Uncertainty principles compared for a quartic potential with a 1/r⁴ core in three dimensions

(a) A particle in three dimensions has H = −∇² + V with V = r⁴/4 + 2/r⁴ (ħ²/2m = 1). E₀ is its lowest energy with angular momentum ℓ = 1. Find which inequalities for the kinetic energy T bound E₀, and how well.
(b) As in (a), with ℓ = 2.
(c) As in (a), with ℓ = 3.

Bounds are rounded outwards (lower ones down, upper ones up). Gaps and percentages come from the rounded numbers as printed.

(a) Writing ψ = rYf(r), with Y a spherical harmonic, makes f a radial function in 5 dimensions, with ∇²f = f″ + 4f′/r and weight r⁴.

The radial field r^q has divergence (q + 4)r^(q − 1), so Cauchy–Schwarz gives 4T⟨r^(2q)⟩ ≥ (q + 4)²⟨r^(q − 1)⟩². The power means ⟨r^k⟩^(1/k) grow with k.

Hardy, q = −1. T ≥ (9/4)⟨1/r²⟩, so H ≥ U = r⁴/4 + 9/(4r²) + 2/r⁴, and
  r⁴(U − 13/5) = r⁸/4 − 13r⁴/5 + 9r²/4 + 2 = (r² − 2)²(r⁴/4 + r² + 11/32) + (9/160)(r² − 10/3)² ≥ 0
gives E₀ ≥ 13/5 = 2.6.

Coulomb, q = 0. With s = 1/⟨1/r⟩, T ≥ 4/s², while ⟨r⁴⟩ ≥ s⁴ and ⟨1/r⁴⟩ ≥ 1/s⁴. So ⟨H⟩ ≥ F = s⁴/4 + 4/s² + 2/s⁴, and
  s⁴(F − 55/16) = s⁸/4 − 55s⁴/16 + 4s² + 2 = (s² − 9/4)²(s⁴/4 + 9s²/8 + 3/64) + (5/16)(s² − 19/8)² ≥ 0
gives E₀ ≥ 55/16 > 3.437.

Heisenberg, q = 1. With s = √⟨r²⟩, T ≥ 25/(4s²), while ⟨r⁴⟩ ≥ s⁴ and ⟨1/r⁴⟩ ≥ 1/s⁴. So ⟨H⟩ ≥ F = s⁴/4 + 25/(4s²) + 2/s⁴, and
  s⁴(F − 35/8) = s⁸/4 − 35s⁴/8 + 25s²/4 + 2 = (s² − 5/2)²(s⁴/4 + 5s²/4 + 5/16) + 3/64 ≥ 0
gives E₀ ≥ 35/8 = 4.375.

Upper bound. The mean energy of any trial state is at least E₀. Take f = φ = r² e^(−7r²/8), so that f′/φ = 2/r − 7r/4. Averaging over the normalized φ², ⟨rⁿ⁺²⟩/⟨rⁿ⟩ = 2(n + 9)/7, so ⟨1/r⁴⟩ = 7/20, ⟨1/r²⟩ = 1/2, ⟨r²⟩ = 18/7 and ⟨r⁴⟩ = 396/49. Then
  kinetic = ⟨49r²/16 − 7 + 4/r²⟩ = 63/8 − 7 + 2 = 23/8
  potential = ⟨r⁴/4 + 2/r⁴⟩ = 99/49 + 7/10 = 1333/490
and E₀ ≤ 23/8 + 1333/490 = 10967/1960 < 5.596.

So 4.375 ≤ E₀ ≤ 5.596, a gap of 29% of the height above the bottom of the well (4.16). Numerically (uncertified) E₀ ≈ 5.5749. On the same scale the lower bounds 2.600, 3.437 and 4.375 miss it by 72%, 51% and 29%, and the upper by 0.51%.

(b) Writing ψ = r²Yf(r), with Y a spherical harmonic, makes f a radial function in 7 dimensions, with ∇²f = f″ + 6f′/r and weight r⁶.

The radial field r^q has divergence (q + 6)r^(q − 1), so Cauchy–Schwarz gives 4T⟨r^(2q)⟩ ≥ (q + 6)²⟨r^(q − 1)⟩².

Hardy, q = −1. T ≥ (25/4)⟨1/r²⟩, so H ≥ U = r⁴/4 + 25/(4r²) + 2/r⁴, and
  r⁴(U − 35/8) = r⁸/4 − 35r⁴/8 + 25r²/4 + 2 = (r² − 5/2)²(r⁴/4 + 5r²/4 + 5/16) + 3/64 ≥ 0
gives E₀ ≥ 35/8 = 4.375.

Coulomb, q = 0. With s = 1/⟨1/r⟩, T ≥ 9/s², while ⟨r⁴⟩ ≥ s⁴ and ⟨1/r⁴⟩ ≥ 1/s⁴. So ⟨H⟩ ≥ F = s⁴/4 + 9/s² + 2/s⁴, and
  s⁴(F − 65/12) = s⁸/4 − 65s⁴/12 + 9s² + 2 = (s² − 11/4)²(s⁴/4 + 11s²/8 + 49/192) + s²/192 + 215/3072 ≥ 0
gives E₀ ≥ 65/12 > 5.416.

Heisenberg, q = 1. With s = √⟨r²⟩, T ≥ 49/(4s²), while ⟨r⁴⟩ ≥ s⁴ and ⟨1/r⁴⟩ ≥ 1/s⁴. So ⟨H⟩ ≥ F = s⁴/4 + 49/(4s²) + 2/s⁴, and
  s⁴(F − 157/24) = s⁸/4 − 157s⁴/24 + 49s²/4 + 2 = (s² − 3)²(s⁴/4 + 3s²/2 + 5/24) + 1/8 ≥ 0
gives E₀ ≥ 157/24 > 6.541.

Upper bound. Take f = φ = r^(3/2) e^(−5r²/6), so that f′/φ = 3/(2r) − 5r/3. Averaging over the normalized φ², ⟨rⁿ⁺²⟩/⟨rⁿ⟩ = 3(n + 10)/10, so ⟨1/r⁴⟩ = 25/108, ⟨1/r²⟩ = 5/12, ⟨r²⟩ = 3 and ⟨r⁴⟩ = 54/5. Then
  kinetic = ⟨25r²/9 − 5 + 9/(4r²)⟩ = 25/3 − 5 + 15/16 = 205/48
  potential = ⟨r⁴/4 + 2/r⁴⟩ = 27/10 + 25/54 = 427/135
and E₀ ≤ 205/48 + 427/135 = 16057/2160 < 7.434.

So 6.541 ≤ E₀ ≤ 7.434, a gap of 15% of the height above the bottom of the well (6.01). Numerically (uncertified) E₀ ≈ 7.4230. On the same scale the lower bounds 4.375, 5.416 and 6.541 miss it by 51%, 33% and 15%, and the upper by 0.18%.

(c) Writing ψ = r³Yf(r), with Y a spherical harmonic, makes f a radial function in 9 dimensions, with ∇²f = f″ + 8f′/r and weight r⁸.

The radial field r^q has divergence (q + 8)r^(q − 1), so Cauchy–Schwarz gives 4T⟨r^(2q)⟩ ≥ (q + 8)²⟨r^(q − 1)⟩².

Hardy, q = −1. T ≥ (49/4)⟨1/r²⟩, so H ≥ U = r⁴/4 + 49/(4r²) + 2/r⁴, and
  r⁴(U − 157/24) = r⁸/4 − 157r⁴/24 + 49r²/4 + 2 = (r² − 3)²(r⁴/4 + 3r²/2 + 5/24) + 1/8 ≥ 0
gives E₀ ≥ 157/24 > 6.541.

Coulomb, q = 0. With s = 1/⟨1/r⟩, T ≥ 16/s², while ⟨r⁴⟩ ≥ s⁴ and ⟨1/r⁴⟩ ≥ 1/s⁴. So ⟨H⟩ ≥ F = s⁴/4 + 16/s² + 2/s⁴, and
  s⁴(F − 31/4) = s⁸/4 − 31s⁴/4 + 16s² + 2 = (s² − 13/4)²(s⁴/4 + 13s²/8 + 109/704) + (3/176)(s² − 37/8)² ≥ 0
gives E₀ ≥ 31/4 = 7.75.

Heisenberg, q = 1. With s = √⟨r²⟩, T ≥ 81/(4s²), while ⟨r⁴⟩ ≥ s⁴ and ⟨1/r⁴⟩ ≥ 1/s⁴. So ⟨H⟩ ≥ F = s⁴/4 + 81/(4s²) + 2/s⁴, and
  s⁴(F − 9) = s⁸/4 − 9s⁴ + 81s²/4 + 2 = (s² − 7/2)²(s⁴/4 + 7s²/4 + 23/144) + (1/36)(s² − 5/4)² ≥ 0
gives E₀ ≥ 9.

Upper bound. Take f = φ = r^(3/2) e^(−7r²/8), so that f′/φ = 3/(2r) − 7r/4. Averaging over the normalized φ², ⟨rⁿ⁺²⟩/⟨rⁿ⟩ = 2(n + 12)/7, so ⟨1/r⁴⟩ = 49/320, ⟨1/r²⟩ = 7/20, ⟨r²⟩ = 24/7 and ⟨r⁴⟩ = 96/7. Then
  kinetic = ⟨49r²/16 − 21/4 + 9/(4r²)⟩ = 21/2 − 21/4 + 63/80 = 483/80
  potential = ⟨r⁴/4 + 2/r⁴⟩ = 24/7 + 49/160 = 4183/1120
and E₀ ≤ 483/80 + 4183/1120 = 2189/224 < 9.773.

So 9.000 ≤ E₀ ≤ 9.773, a gap of 9.3% of the height above the bottom of the well (8.34). Numerically (uncertified) E₀ ≈ 9.7576. On the same scale the lower bounds 6.541, 7.750 and 9.000 miss it by 39%, 24% and 9.1%, and the upper by 0.18%.